Weighted clusters for a compass–Heisenberg-type model on the kagome lattice with fully connected hexagons, K = (−1, −1, −1), J = 1

Spins 1/2 with Pauli matrices σ = (X, Y, Z) sit on the infinite kagome lattice with fully connected hexagons. Its 2D cell has three sites (A1 to A3), and A2(0,1) is A2 shifted by (0,1) cells. Each cell's 15 bonds form three symmetry classes:
class 1, K₁ = −1: x-bonds A1–A2(0,1), A1–A3(−1,1), A2–A3(−1,0); y-bonds A1–A2, A1–A3, A2–A3 (making a connected net)
class 2, K₂ = −1: x-bonds A1–A2(1,0), A1–A3(0,1), A2–A3(−1,1); y-bonds A1–A2(−1,1), A1–A3(−1,0), A2–A3(0,−1) (second neighbours, making separate nets)
class 3, K₃ = −1: z-bonds A1–A1(1,0), A2–A2(1,−1), A3–A3(0,1) (diameters of the hexagons, making chains)
H = Σ K σᵞᵢσᵞⱼ + J Σ σᵢ·σⱼ counts each bond once, with J = 1. Here γ is the bond's own axis. Bound the ground-state energy per site, e.

Bounds are rounded outwards (lower ones down, upper ones up). Unless stated otherwise, gaps and percentages come from the printed numbers.

Let k₁, k₂, k₃ be the means of ⟨σᵞσᵞ⟩ over each class and c₁, c₂, c₃ those of ⟨σ·σ⟩ over each class. Then e = −2k₁ − 2k₂ − k₃ + 2c₁ + 2c₂ + c₃. A symmetry that permutes the bonds' axes permutes X, Y and Z with them, by a rotation that includes time reversal if the permutation is odd. One bond is diagonal in Bell states, with levels −2, 2, 0, 0. Term by term, e ≥ −5 × 2 = −10.0000.

Any state bounds e from above. These repeat a unit along the given cell vectors, perhaps with commuting or disjoint gates on top, so that interval arithmetic can evaluate them on the infinite lattice.
optimized unit | repeated by | e ≤
six unentangled spins | (1,0) (1,−2) | −1.7788
six spins with 30 commuting gates exp(−iθSᶻSᶻ), one a bond, in local axes | (1,0) (1,−2) | −1.9455
one 13-site and one 11-site cluster | (2,−2) (1,3) | −1.8964
one 12-site cluster joined by three 4-site gates | (2,0) (0,2) | −1.9417

For Anderson's cluster bound, spread one cell's total couplings, −6 for k₁, −6 for k₂, −3 for k₃, 6 for c₁, 6 for c₂ and 3 for c₃, over the matching terms in a cluster, to make an operator W. Averaged over its symmetry copies, ⟨W⟩ = 3e in the ground state, so e ≥ λ/3 for its lowest eigenvalue λ. The weights can be tuned, and other terms added with weights that cancel over equivalent places, since neither changes that average. These are five of 46 clusters tried with tuned weights, each the best trade-off of bound and simplicity in its size range, except IV, picked as a weaker contrast:
I, a 5-site simplex: A1, A3, A1(1,0), A2(1,0), A3(0,1)
II, a 6-site simplex with one of its 24 neighbours: A1, A3, A1(1,0), A2(1,0), A2(0,1), A3(0,1), A1(0,1)
III, a tetrahedron with five of its 19 neighbours: A1, A3, A1(1,0), A2(1,0), A2(0,1), A3(0,1), A1(1,−1), A2, A3(0,−1)
IV, a class-2 triangle with six of its 18 neighbours: A1, A2(1,0), A3(0,1), A3, A1(1,0), A2(0,1), A3(−1,0), A2(0,2), A1(2,−1)
V, A1 with its ten neighbours: A1, A2, A2(0,1), A3, A3(−1,1), A2(1,0), A2(−1,1), A3(−1,0), A3(0,1), A1(1,0), A1(−1,0)

The table has certified lower bounds on e, with the number of free weights in brackets. The gap is from a row's best bound to the best trial state's energy, relative to that energy's magnitude, 1.9455.
cluster | sites | bonds by class | equal weights | tuned weights | added pair terms | added four-site terms | gap | seconds
I | 5 | 4+4+2 | −2.6813 | −2.5204 (14) | −2.5049 (29) | −2.4837 (79) | 28% | 0.2
II | 7 | 8+6+3 | −2.6134 | −2.4143 (28) | −2.4021 (59) | not run | 23% | 0.6
III | 9 | 10+9+4 | −2.6321 | −2.3449 (40) | −2.3154 (102) | not run | 19% | 4
IV | 9 | 6+9+3 | −2.9881 | −2.4229 (6) | −2.4156 (15) | not run | 24% | 0.6
V | 11 | 14+12+6 | −2.3736 | −2.2130 (26) | −2.1940 (65) | not run | 13% | 9
On V, tuned weights close 38% of the gap from −2.3736 and added pair terms 4.4%. The 7 sites of II beat the 9 of IV by 0.0135.

Number the sites of IV from 1 to 9. Each row's terms share its weight evenly.
for | terms | equal weight | mean in a ground state of that W | tuned weight
k₁ | 1–4, 2–5, 3–6 | −3 | −0.449 | −3.1
k₁ | 1–6, 2–4, 3–5 | −3 | −0.623 | −2.9
k₂ | 1–2, 1–3, 2–3 | −2 | 0.467 | −2.91
k₂ | 1–7, 2–9, 3–8 | −2 | −0.377 | −0.12
k₂ | 4–5, 4–6, 5–6 | −2 | 0.421 | −2.97
k₃ | 1–5, 2–6, 3–4 | −3 | −0.032 | −3
c₁ | 1–4, 2–5, 3–6 | 3 | −1.393 | 3.03
c₁ | 1–6, 2–4, 3–5 | 3 | −1.474 | 2.97
c₂ | 1–2, 1–3, 2–3 | 2 | 0.676 | 2.97
c₂ | 1–7, 2–9, 3–8 | 2 | −1.523 | 0.39
c₂ | 4–5, 4–6, 5–6 | 2 | 0.857 | 2.64
c₃ | 1–5, 2–6, 3–4 | 3 | −0.891 | 3
Equal weights let c₂ be −1.523 on 1–7 but 0.857 on the equivalent 4–5. Tuning gives these two terms the weights 0.13 and 0.88, and both means become −0.749 in a mixture of the tuned W's lowest states. With these rounded weights, interval Cholesky factorization proves W ≥ −7.2686, so e ≥ −2.4229.

That optimum still tells apart operators that the lattice makes equivalent. Added terms equalize the sets (a), (b) and (c) in turn, each the best of up to four tried, using four of the nine further free weights.
set | added terms | mean just before its turn | weight
(a) | X₅X₉, X₆X₈, X₄X₇ | 0.101 | 0.2
(a) | Y₅Y₉, Y₆Y₈, Y₄Y₇ | −0.083 | −0.2
(b) | Z₁Z₂, Z₁Z₃, Z₂Z₃ | −0.282 | 0.32
(b) | Z₁Z₇, Z₃Z₈, Z₂Z₉ | −0.319 | −0.19
(b) | Z₄Z₅, Z₅Z₆, Z₄Z₆ | −0.282 | −0.13
(c) | X₁X₉, X₃X₇, X₂X₈ | 0.079 | 0.13
(c) | Y₁Y₉, Y₃Y₇, Y₂Y₈ | 0.005 | −0.13
The twelve earlier weights are now −3.18, −2.82, −2.75, −0.24, −3.01, −3, 3.05, 2.95, 2.76, 0.47, 2.77, 3. With this rounding, W ≥ −7.2479, so e ≥ −2.4160, a gain of 0.0069. With unrounded weights, the three steps bring 66%, 12% and 22% of the gain. The table's −2.4156 comes from a separate certificate, with all 15 free weights tuned to seven decimals.

The best lower bound is the table's entry for V with added pair terms, whose certificate isn't printed. So −2.1940 ≤ e ≤ −1.9455, which is 0.1667 to 0.4152 below the unentangled state's −1.7788.
uncertified mean | optimum of cluster V | best trial state | difference × coefficient in e
k₁ | 0.1117 | 0.0188 | 0.1858
k₂ | −0.1421 | 0.0029 | −0.2900
k₃ | 0.3008 | 0.5179 | −0.2171
c₁ | −0.2564 | −0.3800 | −0.2472
c₂ | −0.6412 | −0.4022 | 0.4780
c₃ | −0.1587 | 0.1803 | 0.3390
The last column adds up to 0.2485, which is cluster V's gap.

Retuning cluster V, without added terms, at other values of J gives these bounds, beside some of its uncertified means:
J | e ≥ | c₁ | c₂ | c₃
0.25 | −1.5586 | 0.19 | 0.22 | 0.60
0.5 | −1.4522 | −0.22 | −0.27 | 0.62
0.75 | −1.7485 | −0.20 | −0.60 | −0.07
1.25 | −2.7334 | −0.21 | −0.74 | −0.25
1.5 | −3.2805 | −0.22 | −0.74 | −0.29
2 | −4.4148 | −0.24 | −0.74 | −0.35
Used as a trial state at another J, the original ground state has energy e + (2c₁ + 2c₂ + c₃)(J − 1), which can't be below that row's bound. Since e ≤ −1.9455, J = 2 gives 2c₁ + 2c₂ + c₃ ≥ (−4.4148 + 1.9455)/1 ≥ −2.470 and J = 0.5 gives 2c₁ + 2c₂ + c₃ ≤ (−1.4522 + 1.9455)/(−0.5) ≤ −0.986.